Weighted Anderson clusters for the spin-1 Heisenberg comb

Each cell n ∈ ℤ has spins aₙ and bₙ of length 1 (ħ = 1), and

H = Σₙ [aₙ·aₙ₊₁ + 0.75 aₙ·bₙ].

Bound the ground-state energy per cell, e, by sharing each coupling among its copies in a finite cluster, equally and then optimally.

Gaps and percentage ranges come from the printed, rounded bounds, and the ranges are rounded outwards (lower ends down, upper ends up).

If the translates of K add up to H, then e is at least K's lowest level. All bounds are verified and rounded outwards. On the consecutive sites a₁, b₁, a₂, equal shares give

K = a₁·a₂ + (3/4) a₁·b₁.

For total spin 1, with a₁ + b₁ of length 0, 1 or 2, the matrix is [[−3/2, −2√3/3, 0], [−2√3/3, −5/4, −√15/6], [0, −√15/6, −3/4]]. The sectors of K begin at −1.75 for total spin 0 (1 multiplet), −2.64002 for 1 (3), −√13/4 ≈ −0.901 for 2 (2) and 1.75 for 3 (1). The lowest is a root of 32λ³ + 112λ² + 70λ − 7. So e ≥ −2.641.

On the consecutive sites a₁, b₁, a₂, b₂, a₃ (written a₁…a₃), equal shares give

K = (1/2) (a₁·a₂ + a₂·a₃) + (3/8) (a₁·b₁ + a₂·b₂).

The lowest sectors of K begin at −2.011 for total spin 0 (6 multiplets), −2.419 for 1 (15), −2.158 for 2 (15) and −1.562 for 3 (10). So e ≥ −2.419.

The lowest multiplet has ⟨a₁·a₂⟩ = −1.17 and ⟨a₂·a₃⟩ = −1.46; ⟨a₁·b₁⟩ = −1.69 and ⟨a₂·b₂⟩ = −1.26. To first order, moving part of a positive coupling to a copy with a higher mean raises the level. Optimizing and rounding gives

K = 0.5 a₁·a₂ + 0.5 a₂·a₃ + 0.75 a₂·b₂.

The lowest sectors of K begin at −1.896 for total spin 0, −2.3551 for 1, −2.3551 for 2 and −2.3551 for 3. The lowest is a root of 32λ³ + 80λ² + 2λ − 21. So e ≥ −2.356. These shares leave b₁ out altogether. This cluster's −2.352 in the table below uses the shares before rounding.

Matrix-product states of bond dimension χ give e ≤ −2.153 (χ = 2), −2.212 (χ = 4), −2.229 (χ = 8), −2.235 (χ = 16) and −2.236 (χ = 32 to 48). For 8 of the 13 clusters tried, picked by their results, the table has the lower bound with equal shares, that level's total spin, and the bound with optimized shares. A gap is the distance to −2.236 as a fraction of |e| ≈ 2.236.

cluster | spins | states | equal shares | total spin | gap | optimized | gap | time
a₁b₁a₂ | 3 | 27 | −2.641 | 1 | 18% | −2.641 | 18% | 0.01 s
a₁…b₂ | 4 | 81 | −2.641 | 0 | 18% | −2.641 | 18% | 0.01 s
a₁…a₃ | 5 | 243 | −2.419 | 1 | 8.2% | −2.352 | 5.2% | 0.06 s
a₁…b₃ | 6 | 729 | −2.425 | 0 | 8.5% | −2.351 | 5.1% | 0.1 s
a₁…a₄ | 7 | 2187 | −2.365 | 1 | 5.8% | −2.317 | 3.6% | 0.1 s
a₁…b₄ | 8 | 6561 | −2.367 | 0 | 5.9% | −2.315 | 3.5% | 0.5 s
a₁…a₅ | 9 | 19683 | −2.334 | 1 | 4.4% | −2.284 | 2.1% | 2 s
b₁…b₅ | 9 | 19683 | −2.367 | 1 | 5.9% | −2.315 | 3.5% | 2 s

So −2.284 ≤ e ≤ −2.236. The lower bound comes from the row a₁…a₅, whose shares are listed below. Optimized, a₁…a₄ already beats the −2.334 of nine spins with equal shares. The cluster b₁…b₅, which cuts a₁·a₂, a₁·b₁ on the left and a₅·a₆ on the right, leaves an optimized gap of 0.079, which is 1.6 times the 0.048 of a₁…a₅, which cuts a₀·a₁ on the left and a₅·a₆, a₅·b₅ on the right. On a₁…a₄ optimizing gains 0.048. With the rest kept equal, reweighting aₙ·aₙ₊₁ alone recovers 52% of the unrounded gain; aₙ·bₙ alone, 44% (separate gains need not add up).

On a₁…a₅, the rounded shares below, listed from left to right, prove e ≥ −2.284. At the optimum, some state of the lowest level gives all copies of a term one mean. The means are uncertified.

term | copies' means at equal shares | new shares | common mean at the optimum | trial state
aₙ·aₙ₊₁ | −1.22, −1.14, −1.10, −1.48 | 0.16, 0.36, 0.35, 0.13 | −1.200 | −1.146
aₙ·bₙ | −1.66, −1.43, −1.48, −1.30 | 0.02, 0.23, 0.3, 0.2 | −1.445 | −1.454

The classical energy is −1.75, so fluctuations deepen it by 27.7 to 30.6%. Linear spin-wave theory gives −2.2061, above [−2.284, −2.236].

With coupling J on aₙ·bₙ, the cluster a₁…a₃ has these rounded best shares. The upper bounds use χ ≤ 16.

J | equal-share bound | shares of aₙ·aₙ₊₁ | aₙ·bₙ | e ≥ | e ≤
0.375 | −1.905 | 0.5, 0.5 | 0, 0.375 | −1.841 | −1.735
1.125 | −3.001 | 0.5, 0.5 | 0.25, 0.875 | −2.935 | −2.814
1.5 | −3.625 | 0.5, 0.5 | 0.25, 1.25 | −3.552 | −3.448
2.25 | −4.955 | 0.5, 0.5 | 0.5, 1.75 | −4.884 | −4.809